Quantum Max Cut on a pentagonal cupola, with weights

On 15 qubits, hᵢⱼ = (1 − SWAPᵢⱼ)/2 projects on a singlet. Bound the top eigenvalue λ of Σ w hᵢⱼ over the 25 edges:
w = 2 on 1–10, 2–3, 4–5, 6–7, 8–9
w = 1 on the path 11–12–…–15, 1–2, 1–11, 2–11, 3–4, 3–12, 4–12, 5–6, 5–13, 6–13, 7–8, 7–14, 8–14, 9–10, 9–15, 10–15, 11–15

Bounds are rounded outwards (lower ones down, upper ones up). Percentages come from the printed bounds, and the share of λ that the matching achieves is rounded down.

Any state's score bounds λ from below. A maximum cut, {1,3,5,7,9,12,14,15} | {2,4,6,8,10,11,13}, misses 2–11, 3–12, 6–13, 7–14, 9–15, 14–15, and scores 24/2 as a product state. Singlets on the matching 1–10, 2–3, 4–5, 6–7, 8–9, 11–12, 14–15 leave 1/4 on the other edges, and score 12 + 18/4 = 16.5.

From above, a star of d edges has Σh ≤ (d+1)/2, so the positive parts of 2⟨h⟩ − 1 form a fractional matching. Its dual, yᵢ + yⱼ ≥ w with y = 3/2 on {3,4,6,8,10} and 1/2 on {1,2,5,7,9,11…15}, gives λ ≤ (30 + 12.5)/2 = 21.25.

Squares of Hermitian operators are nonnegative, and expand by h² = h and {hᵢⱼ, hᵢₖ} = (hᵢⱼ + hᵢₖ − hⱼₖ)/2. Images are under the 10 symmetries generated by (1 2)(3 10)(4 9)(5 8)(6 7)(12 15)(13 14) and (1 3 5 7 9)(2 4 6 8 10)(11 12 13 14 15).
  (7 − 2h₁,₂ − 5h₁,₁₀ − 3h₁,₁₁)² = 49 − 16h₁,₂ − 32.5h₁,₁₀ − 22.5h₁,₁₁ − 5h₂,₁₀ − 3h₂,₁₁ − 7.5h₁₀,₁₁, weight 3, 10 images
  (4 − (h₁,₁₁ + h₂,₁₁) − 2(h₁₁,₁₂ + h₁₁,₁₅))² = 16 − 4.5(h₁,₁₁ + h₂,₁₁) − 8(h₁₁,₁₂ + h₁₁,₁₅) − 0.5h₁,₂ − (h₁,₁₂ + h₁,₁₅ + h₂,₁₂ + h₂,₁₅) − 2h₁₂,₁₅, weight 1, 5 images
  (5 − (h₁,₁₁ + h₂,₁₁) − 3(h₁₁,₁₂ + h₁₁,₁₅))² = 25 − 5.5(h₁,₁₁ + h₂,₁₁) − 13.5(h₁₁,₁₂ + h₁₁,₁₅) − 0.5h₁,₂ − 1.5(h₁,₁₂ + h₁,₁₅ + h₂,₁₂ + h₂,₁₅) − 4.5h₁₂,₁₅, weight 3, 5 images
The weighted sum is ≥ 0, with constant 10×3×49 + 5×16 + 5×3×25 = 1925. Dropping non-edges, each coefficient of −h should reach 98w:
  1–2, 3–4, 5–6, 7–8, 9–10: 2×3×16 + 0.5 + 3×0.5 = 98
  1–10, 2–3, 4–5, 6–7, 8–9: 2×3×32.5 = 195, short by 1 each
  10 edges like 1–11: 3×22.5 + 3×3 + 4.5 + 3×5.5 = 97.5, short by 0.5 each
  11–12, 11–15, 12–13, 13–14, 14–15: 2×8 + 2×3×13.5 = 97, short by 1 each
Since h ≤ 1, λ ≤ (1925 + 15)/98 < 19.7960.

Diagonalization certifies 17.9881 ≤ λ ≤ 17.9882. Measured from the lower end, the stars are 18% off and these squares 10%. At level k of a hierarchy, a semidefinite program finds the best sum of squares of degree-k polynomials in Paulis or swaps:
  Pauli level 1 (14 moments): λ ≤ 23.6589, 32% off
  swap level 1 (455 moments, 0.2 s): λ ≤ 18.5777, 3.3% off
  Pauli level 2 (455 moments, 0.5 s): λ ≤ 18.3164, 1.8% off

Uncertified ⟨h⟩ at swap level 1 (in brackets, one of several top eigenstates, symmetrized), for one edge of each symmetry class: 0.34 (0.30) on 1–2, 0.90 (0.93) on 1–10, 0.47 (0.43) on 1–11, 0.64 (0.58) on 11–12. The relaxation puts 31.872 on the 105 pairs within {1…15}, where a total spin ≥ 1/2 allows (15 − 1)(15 + 3)/8 = 31.5. That constraint alone gives 18.3754, closing 34% of the gap. Summed before rounding, the relaxation puts 3.210 on 11–12, 11–15, 12–13, 13–14, 14–15 (unweighted), whose top eigenvalue is ≈ 3.118. That constraint alone gives 18.5461, closing 5% of the gap.

Total spin 15/2 scores 0. For each lower total spin S, the top eigenvalue, and its bound from swap level 1 with ⟨hS²⟩ = S(S+1)⟨h⟩ imposed:
  S = 13/2, irrep [14,1], dimension 15 − 1 = 14: 3.5; bound 3.894
  S = 11/2, irrep [13,2], dimension 105 − 15 = 90: 6.863; bound 7.700
  S = 9/2, irrep [12,3], dimension 455 − 105 = 350: 9.966; bound 11.133
  S = 7/2, irrep [11,4], dimension 1365 − 455 = 910: 12.710; bound 13.955
  S = 5/2, irrep [10,5], dimension 3003 − 1365 = 1638: 15.033; bound 16.066
  S = 3/2, irrep [9,6], dimension 5005 − 3003 = 2002: 16.748; bound 17.516
  S = 1/2, irrep [8,7], dimension 6435 − 5005 = 1430: 17.988; bound 18.376
Only S = 1/2 has a bound reaching λ.

By the printed squares alone, the matching achieves 16.5/19.7960 ≥ 83.3% of λ.